Temple's bound for H₆⁵⁺ as an uneven chain

Nuclei 1–6, each of charge 1, are fixed on the z axis at 0, 1.2, 3, 4.2, 6 and 7.2. An electron in ℝ³, at distances r₁, …, r₆ from them, has H = −½Δ − 1/r₁ − … − 1/r₆ in atomic units. We enclose its ground energy E from a trial function's mean ⟨H⟩ and variance σ².

Bounds are rounded outwards (lower ones down, upper ones up), and gaps come from the printed numbers. Each basis's ⟨H⟩ and Eckart's numerator are rounded up, and ρ and Eckart's denominator down.

The point group D∞h makes the sites within {1,6}, {2,5} and {3,4} equivalent. The distances, which the sums use unrounded, are
site | to 1 | to 2 | to 3 | to 4 | to 5 | to 6 | others' charge/distance, summed | ⟨H⟩ in its 1s orbital
1 | 0 | 1.2 | 3 | 4.2 | 6 | 7.2 | 1.71 | −2.04
2 | 1.2 | 0 | 1.8 | 3 | 4.8 | 6 | 2.10 | −2.39
3 | 3 | 1.8 | 0 | 1.2 | 3 | 4.2 | 2.29 | −2.58

The ground state has no node, so the group leaves it unchanged, and all trial functions below are invariant too. If ρ is at most the next level of that symmetry, then ⟨(H−E)(H−ρ)⟩ ≥ 0, so E ≥ ⟨H⟩ − σ²/(ρ − ⟨H⟩) once ⟨H⟩ < ρ. Birman–Schwinger with N Sturmian shells on each of the 6 sites and a bounded tail certifies these floors under the first three such levels:
N | lowest | second | third | time
2 | −3.99 | −3.91 | −3.38 | 50 ms
4 | −3.03 | −2.74 | −2.02 | 40 ms
6 | −2.88 | −2.47 | −1.65 | 50 ms
8 | −2.85 | −2.38 | −1.52 | 70 ms
12 | −2.84 | −2.35 | −1.46 | 0.2 s
20 | −2.829 | −2.333 | −1.445 | 1.0 s
So take ρ = −2.34.

As a first trial function u, add up
e^(−0.8rᵢ²) + e^(−5rᵢ²) for i = 1,6;
4e^(−0.8rᵢ²) + 2e^(−5rᵢ²) for i = 2,5;
e^(−0.15rᵢ²) + 10e^(−0.8rᵢ²) + 6e^(−5rᵢ²) for i = 3,4.
With T = −½Δ and V = T − H, normalized u has ⟨T⟩ = 0.796, ⟨V⟩ = 3.612, ‖Tu‖² = 1.968, 2⟨Tu,Vu⟩ = 8.496 and ⟨V²⟩ = 14.917. So ⟨H⟩ is in [−2.816, −2.815] and σ² = ‖Hu‖² − ⟨H⟩² ≈ 1.968 − 8.496 + 14.917 − 7.928, from unrounded integrals, is at most 0.461, which gives E ≥ −2.816 − 0.461/0.475 ≥ −3.79.

Now give each site Gaussians with exponents 0.04×2.5ʲ, j = 0–31 for s, 1–10 for p, 1–6 for d and 2–4 for f, and keep their combinations of that symmetry; the interval integrals take 25 s. Temple uses the Ritz vector, and Lehmann's bound is Temple's maximized over the basis, which grows in j or in angular momentum, whichever gives the smaller σ². The split is the percentage of σ² within 0.1 of a site, from 0.1 to 1, and beyond 1 (uncertified).
basis | size | ⟨H⟩ | σ² ≤ | split | Temple | Lehmann | its gap/(−E)
s, j≤3 | 12 | −2.761 | 0.708 | 41/52/7 | −4.45 | −4.28 | 54%
s, j≤6 | 21 | −2.824 | 0.357 | 86/14/<1 | −3.57 | −3.48 | 23%
s, j≤10 | 33 | −2.825 | 0.0780 | 82/16/2 | −2.99 | −2.98 | 5.5%
s, j≤15 | 48 | −2.8256 | 0.0209 | 35/59/6 | −2.869 | −2.863 | 1.3%
sp, j≤15 | 78 | −2.8270 | 0.01000 | 69/27/4 | −2.848 | −2.846 | 0.67%
sp, j≤20 | 93 | −2.82702 | 0.00383 | 20/70/10 | −2.8349 | −2.8337 | 0.24%
spd, j≤20 | 111 | −2.82726 | 0.000723 | 96/3/1 | −2.8288 | −2.8288 | 0.054%
spd, j≤25 | 126 | −2.827265 | 0.000104 | 71/23/6 | −2.82748 | −2.82747 | 0.0073%
spd, j≤31 | 144 | −2.8272651 | 3.79×10⁻⁵ | 21/64/15 | −2.827343 | −2.827330 | 0.0023%
spdf, j≤31 | 153 | −2.8272653 | 3.19×10⁻⁵ | 20/63/17 | −2.827331 | −2.827321 | 0.0020%
In the last row Temple's bound is 3.19×10⁻⁵/0.487 ≈ 6.6×10⁻⁵ under ⟨H⟩, and beats the Sturmian floor −2.829.

Raising the top exponent from 3.6×10⁶ to 3.6×10⁸ divides σ² by 7.0 and lifts Temple's bound by 0.0013, while the unrounded ⟨H⟩ moves by less than 10⁻⁹. A missing cusp costs variance in proportion to (charge × ψ)² at the site. The best ψ has |ψ| = 0.085 at {1,6}, |ψ| = 0.22 at {2,5} and |ψ| = 0.56 at {3,4}, which, counting every site, predicts shares of 2%, 13% and 85%; within 0.1 of the sites, the row spd, j≤20 has 2%, 13% and 85%.

Leaving out some of the 153 functions moves the two unrounded bounds as follows:
left out | ⟨H⟩ rises by | Lehmann falls by
j>10 | 6.5×10⁻⁶ | 0.13
exponents up to 0.1 | 3.1×10⁻⁶ | 2.3×10⁻⁵
p | 8.3×10⁻⁵ | 0.0029
d | 6.9×10⁻⁵ | 0.0021
f | 1.9×10⁻⁷ | 8.7×10⁻⁶
those on {1,6} | 0.00057 | 0.00060
those on {2,5} | 0.0051 | 0.0048
those on {3,4} | 0.089 | 0.071

The second level's floor from N = 2, −3.91, is under E itself and can't serve as ρ. With ρ = −2.74 from N = 4, Temple's last gap would be 0.00037 in place of 6.6×10⁻⁵. Ignoring symmetry, ρ couldn't exceed the first excited level, about −2.512 (uncertified), which would widen the gap at least 1.5-fold. Lehmann's method with two levels under ρ = −1.45 gives E ≥ −2.827285. Its floor for the second level of this symmetry, with the second Ritz value, puts that level in [−2.330301, −2.330259], which is [0.496964, 0.497026] above E. By Eckart's inequality, at most (⟨H⟩ − E)/(ρ − E) ≤ 2.0×10⁻⁵/0.487 ≤ 4.2×10⁻⁵ of the last Ritz vector's squared norm lies outside the true state. Altogether −2.827285 ≤ E ≤ −2.8272653.